Ground state of 24 particles with the Yukawa repulsion exp(−r)/r on a prolate spheroid

24 identical classical particles lie on the spheroid ρ² + (z/1.5)² = 1 (ρ is the distance from the z axis). Each of the 276 pairs adds v = exp(−r)/r, with r the straight-line distance. Enclose the lowest energy E₀ over all configurations.

Bounds are rounded outwards (lower ones down, upper ones up). Gaps come from the printed bounds.

The tangent in r² at r = 2.17 gives v ≥ 0.13601 − 0.017711r² (rounded outwards). All points lie in a ball of squared radius 2.25, so Σ_pairs r² ≤ 1296, and E₀ ≥ 14.5. A regular 24-gon at ρ = 1 has the distances 0.261, 0.518, 0.765, 1, 1.218, 1.414, 1.587, 1.732, 1.848, 1.932, 1.983, 2. Unrounded, they give v = 2.95, 1.15, 0.608, 0.368, 0.243, 0.172, 0.129, 0.102, 0.0853, 0.0750, 0.0694, 0.0677, so E₀ ≤ 143.7.

The best of 600 numerical descents (point group D3h), with its particles grouped by place on the meridian, and with distances and energies from the unrounded positions:
particles | ρ | z | azimuths φ (°) | nearest r | Σv within
3 | 0.438 | 1.349 | 86 206 326 | 0.758 | 1.855
3 | 0.825 | 0.848 | 26 146 266 | 0.873 | 0.503
3 | 0.903 | 0.645 | 86 206 326 | 0.844 | 0.402
6 | 1 | 0 | 0 51 120 171 240 291 | 0.861 | 3.141
3 | 0.903 | −0.645 | 86 206 326 | 0.844 | 0.402
3 | 0.825 | −0.848 | 26 146 266 | 0.873 | 0.503
3 | 0.438 | −1.349 | 86 206 326 | 0.758 | 1.855
Pairs between rows add 43.079. The total, verified and rounded up, gives E₀ ≤ 51.74.

Let K(x, x′) = Σ_m K_m(s, s′) cos m(φ − φ′), s being the place on the meridian. If each K_m is a positive semidefinite form in a few functions of s, then Σ_ij K, with i = j included, is a sum of squares. Subtracting it and sharing the one-body terms among the pairs gives E₀ ≥ 276 min [v − 2K(x, x′) + W(x) + W(x′)] with W = −K(x, x)/23. With functions adapted to the trial configuration above, a semidefinite program picks K at sampled positions, and the minimum is then bounded rigorously on small cells that cover all positions. Its dual, the relaxed optimum, is a pair distribution that no configuration need have. The table gives its (uncertified) particle count and mean z in zones cut midway between the rows above. Gaps are relative to 24a|v′(a)| = 22.2, with a = 0.853 the median nearest distance.
functions for m = 0, 1, … | relaxed optimum | lower bound | gap | seconds
5 3 2 | 4.27 at 1.31, 0.93 at 0.94, 4.83 at 0.42, 3.55 at 0.02, 5.1 at −0.4, 1.05 at −0.93, 4.27 at −1.31 | 43.43 | 37% | 5.8
7 5 3 2 | 4.17 at 1.24, 1.24 at 1.02, 5.02 at 0.45, 3.19 at ≈0, 4.96 at −0.45, 0.94 at −1, 4.48 at −1.23 | 48.57 | 14% | 8.0
9 7 6 5 3 2 | 2.43 at 1.34, 3.54 at 0.97, 3.16 at 0.53, 5.77 at ≈0, 3.21 at −0.54, 3.42 at −0.97, 2.47 at −1.34 | 51.42 | 1.4% | 9.3
13 10 9 8 7 6 4 3 1 | 2.97 at 1.3, 2.65 at 0.96, 3.63 at 0.55, 5.49 at ≈0, 3.51 at −0.54, 2.73 at −0.95, 3.02 at −1.3 | 51.61 | 0.59% | 22
13 12 12 11 9 8 7 5 4 3 1 | 2.95 at 1.31, 3.04 at 0.93, 3.49 at 0.52, 5.07 at ≈0, 3.43 at −0.52, 3.06 at −0.93, 2.96 at −1.31 | 51.61 | 0.59% | 27

A harmonic costs nothing on a thin ring where its own sum vanishes. On the trial's largest row, the unrounded angles give Σ_ij cos m(φ − φ′) = 0, 0, 1.92, 0, 0, 28.72, 0, 0, 14.93, 0 for m = 1 to 10. Of the best kernel's gap of 0.13 (with shares from unrounded values), 18% is the trial's Σ_ij K, led by m = 3 (9%) and m = 6 (5%). Passing from sampled positions to whole cells loses 43%, and the rest is pairs above the minimum.

The number n of particles with |z| < 1.5 cos(7π/16) ≈ 0.293 is 6 in the trial and 4.90 in the best kernel's relaxed optimum. Adding up the table's zones by their means would give 5.07, but the cut runs through a zone. Once n is fixed, pairs with two, one or no particles there can have separate minima. For n = 6 a new kernel gives 15 × 0.18708 + 108 × 0.18701 + 153 × 0.18701 ≥ 51.61. One more kernel is made for n = 0 to 5 together and one for n = 7 to 24 together (44 s in all), and each n takes the best bound from any kernel, the earlier ones included:
n | E, at least
0 to 11 | 51.61
12 to 19 | 51.62
20 to 24 | 51.63
No value of n is ruled out. In all, 51.61 ≤ E₀ ≤ 51.74, a gap of 0.59% against the tangent's 168%.